A one-dimensional cluster ABCD with contact forces

The real line holds one particle A of mass 1, one particle B of mass 5, one particle C of mass 1 and one particle D of mass 3. H = Σpᵢ²/2mᵢ + Σgᵢⱼδ(xᵢ − xⱼ) over six pairs (ħ = 1), where g(AB) = −2, g(AC) = −1, g(AD) = −2, g(BC) = 1, g(BD) = −4 and g(CD) = −1. Is ABCD stable, and where is the bottom E of its spectrum?

Decimal bounds, including those on the margin of stability, are rounded outwards (lower ones down, upper ones up). Percentages come from the printed bounds.

A pair of reduced mass μ has the cusp exp(−κ|x|), with κ = −μg: κ(AB) = 2 × 5/6 = 5/3, κ(AC) = 1 × 1/2 = 1/2, κ(AD) = 2 × 3/4 = 3/2, κ(BC) = −1 × 5/6 = −5/6, κ(BD) = 4 × 15/8 = 15/2 and κ(CD) = 1 × 3/4 = 3/4. So AB is bound at −½ × 5/3 × 2 = −5/3, AC is bound at −½ × 1/2 × 1 = −1/4, AD is bound at −½ × 3/2 × 2 = −3/2, BD is bound at −½ × 15/2 × 4 = −15 and CD is bound at −½ × 3/4 × 1 = −3/8.

Hall–Post: the internal kinetic energy is the sum of the pairs' relative ones with weights (mᵢ + mⱼ)/10, and each weight divides that pair's energy. Dropping the BC repulsion leaves E ≥ −(5/3)/(3/5) − (1/4)/(1/5) − (3/2)/(2/5) − 15/(4/5) − (3/8)/(2/5) = −3955/144 ≥ −27.4653.

Barta: E is at least the least Hψ/ψ of any positive ψ. The product ψ of the six cusps cancels every δ, and decays in each gap at the rate a = Σκ of the pairs spanning it. With vᵢ = −∂ᵢ ln ψ/mᵢ, the twelve orderings up to reflection have
ordering | a | v | Hψ/ψ = −Σ½mv² | probability, rounded to sum to 1
ABCD | 11/3, 26/3, 39/4 | −11/3, −1, −13/12, 13/4 | −1847/72 | 0.0081
ABDC | 11/3, 26/3, 5/12 | −11/3, −1, 11/4, 5/12 | −1487/72 | 0.1902
ACBD | 11/3, 37/12, 39/4 | −11/3, 7/12, −4/3, 13/4 | −1957/72 | 0.0229
ACDB | 11/3, 37/12, 25/3 | −11/3, 7/12, −7/4, 5/3 | −1327/72 | 0.0267
ADBC | 11/3, 125/12, 5/12 | −11/3, −9/4, 2, 5/12 | −1757/72 | 0.1582
ADCB | 11/3, 125/12, 25/3 | −11/3, −9/4, 25/12, 5/3 | −1687/72 | 0.0079
BACD | 25/3, 26/3, 39/4 | −5/3, −1/3, −13/12, 13/4 | −1687/72 | 0.0036
BADC | 25/3, 26/3, 5/12 | −5/3, −1/3, 11/4, 5/12 | −1327/72 | 0.0837
BCAD | 25/3, 125/12, 39/4 | −5/3, −25/12, 2/3, 13/4 | −1813/72 | 0.0030
BDAC | 25/3, 37/12, 5/12 | −5/3, 7/4, 8/3, 5/12 | −1093/72 | 0.2352
CABD | 5/12, 37/12, 39/4 | −5/12, −8/3, −4/3, 13/4 | −1723/72 | 0.2010
CBAD | 5/12, 125/12, 39/4 | −5/12, −2, 2/3, 13/4 | −1883/72 | 0.0595
The least value, in ACBD, proves E ≥ −1957/72 ≥ −27.1806. The probabilities go as 1/Πa, and averaging with their unrounded values gives E ≤ −20.9350.

The v need not be a gradient. Squaring ∂ᵢ + mᵢvᵢ proves E ≥ −max Σ½mv² whenever the separation speeds of two neighbours, before and after their exchange, add up to at least −2g: 4 for AB, 2 for AC, 4 for AD, −2 for BC, 8 for BD and 2 for CD. The optimum rounds to this, with v reversed and negated in mirror images.
ordering | v | Σ½mv²
ABCD | −3.31, −0.91, −1.04, 2.98 | 21.4097
ABDC | −3.29, −1.21, 2.83, 0.81 | 21.4137
ACBD | −3.22, 0.66, −1.21, 2.86 | 21.33165
ACDB | −3.53, 0.39, −2.06, 1.87 | 21.41415
ADBC | −3.45, −2.13, 1.83, 0.65 | 21.3401
ADCB | −3.53, −2.12, 2.33, 1.51 | 21.38675
BACD | −1.66, −0.06, −0.8, 3.07 | 21.34815
BADC | −1.89, 0.03, 2.83, 0.96 | 21.40485
BCAD | −1.43, −2.32, 0.42, 3.01 | 21.4818
BDAC | −2.02, 1.92, 3.12, 1.2 | 21.3178
CABD | −1.08, −2.96, −1.02, 3.04 | 21.4274
CBAD | −0.63, −1.74, 0.32, 3 | 21.31865
In ABDC, for instance, AB has 2.08 + 1.92 = 4 with BADC, BD has 4.04 + 3.96 = 8 with ADBC and DC has −2.02 + 4.02 = 2 with ABCD. Hence E ≥ −21.4818.

For an upper bound, let the rate in a gap depend freely on the two groups that it separates: a = 3.5 for A–BCD, 9.3 for B–ACD, 0.77 for C–ABD, 9.3 for D–ABC, 9.2 for AB–CD, 3.7 for AC–BD and 9.9 for AD–BC.
ordering | probability | v | Σ½mv² | contacts Σga
ABCD | 0.0161 | −3.5, −1.14, −0.1, 3.1 | 23.79 | −7 + 9.2 − 9.3 = −7.1
ABDC | 0.1939 | −3.5, −1.14, 2.81, 0.77 | 21.51 | −7 − 36.8 − 0.77 = −44.57
ACBD | 0.0399 | −3.5, −0.2, −1.12, 3.1 | 23.70 | −3.5 + 3.7 − 37.2 = −37
ACDB | 0.0399 | −3.5, −0.2, −28/15, 1.86 | 20.02 | −3.5 − 3.7 − 37.2 = −44.4
ADBC | 0.1801 | −3.5, −32/15, 1.826, 0.77 | 21.58 | −7 − 39.6 + 0.77 = −45.83
ADCB | 0.0149 | −3.5, −32/15, 0.6, 1.86 | 21.78 | −7 − 9.9 + 9.3 = −7.6
BACD | 0.0060 | −1.86, 0.1, −0.1, 3.1 | 23.07 | −18.6 − 9.2 − 9.3 = −37.1
BADC | 0.0730 | −1.86, 0.1, 2.81, 0.77 | 20.79 | −18.6 − 18.4 − 0.77 = −37.77
BCAD | 0.0056 | −1.86, −0.6, 0.6, 3.1 | 23.42 | 9.3 − 9.9 − 18.6 = −19.2
BDAC | 0.1814 | −1.86, 28/15, 2.93, 0.77 | 18.46 | −37.2 − 7.4 − 0.77 = −45.37
CABD | 0.1814 | −0.77, −2.93, −1.12, 3.1 | 22.14 | −0.77 − 7.4 − 37.2 = −45.37
CBAD | 0.0678 | −0.77, −1.826, 0.6, 3.1 | 23.23 | 0.77 − 19.8 − 18.6 = −37.63
The unrounded entries give E ≤ −21.2324, and sums of 3, 8 and 24 such functions give −21.2698, −21.2858 and −21.2928 (0.57 s).

Against E ≤ −21.2928, relative gaps are 29% for Hall–Post, 28% for Barta and 0.39% for the unrounded v, whose bound is −21.3752 (20 ms). Dropping the BC repulsion lowers that to −22.277. Uncertified, the optimum's multipliers (and the trial state) give probability 0.199 (0.197) to ABDC, 0.188 (0.186) to ADBC and 0.167 (0.179) to CABD, the trial state's three likeliest orderings, while ⟨δ⟩ is 2.77 (2.79) for AB, 0.84 (0.72) for AC, 2.71 (2.70) for AD, 0.62 (0.64) for BC, 7.70 (7.70) for BD and 0.78 (0.73) for CD.

The same bound on the fragments gives thresholds of at least −20.8819 for C + ABD, −61/4 for AC + BD, at least −15.0070 for A + BCD, at least −2.6169 for B + ACD, −49/24 for AB + CD, at least −1.8350 for D + ABC and −3/2 for AD + BC. So ABCD is stable, by at least 0.4109, or about 1.9% of |E|.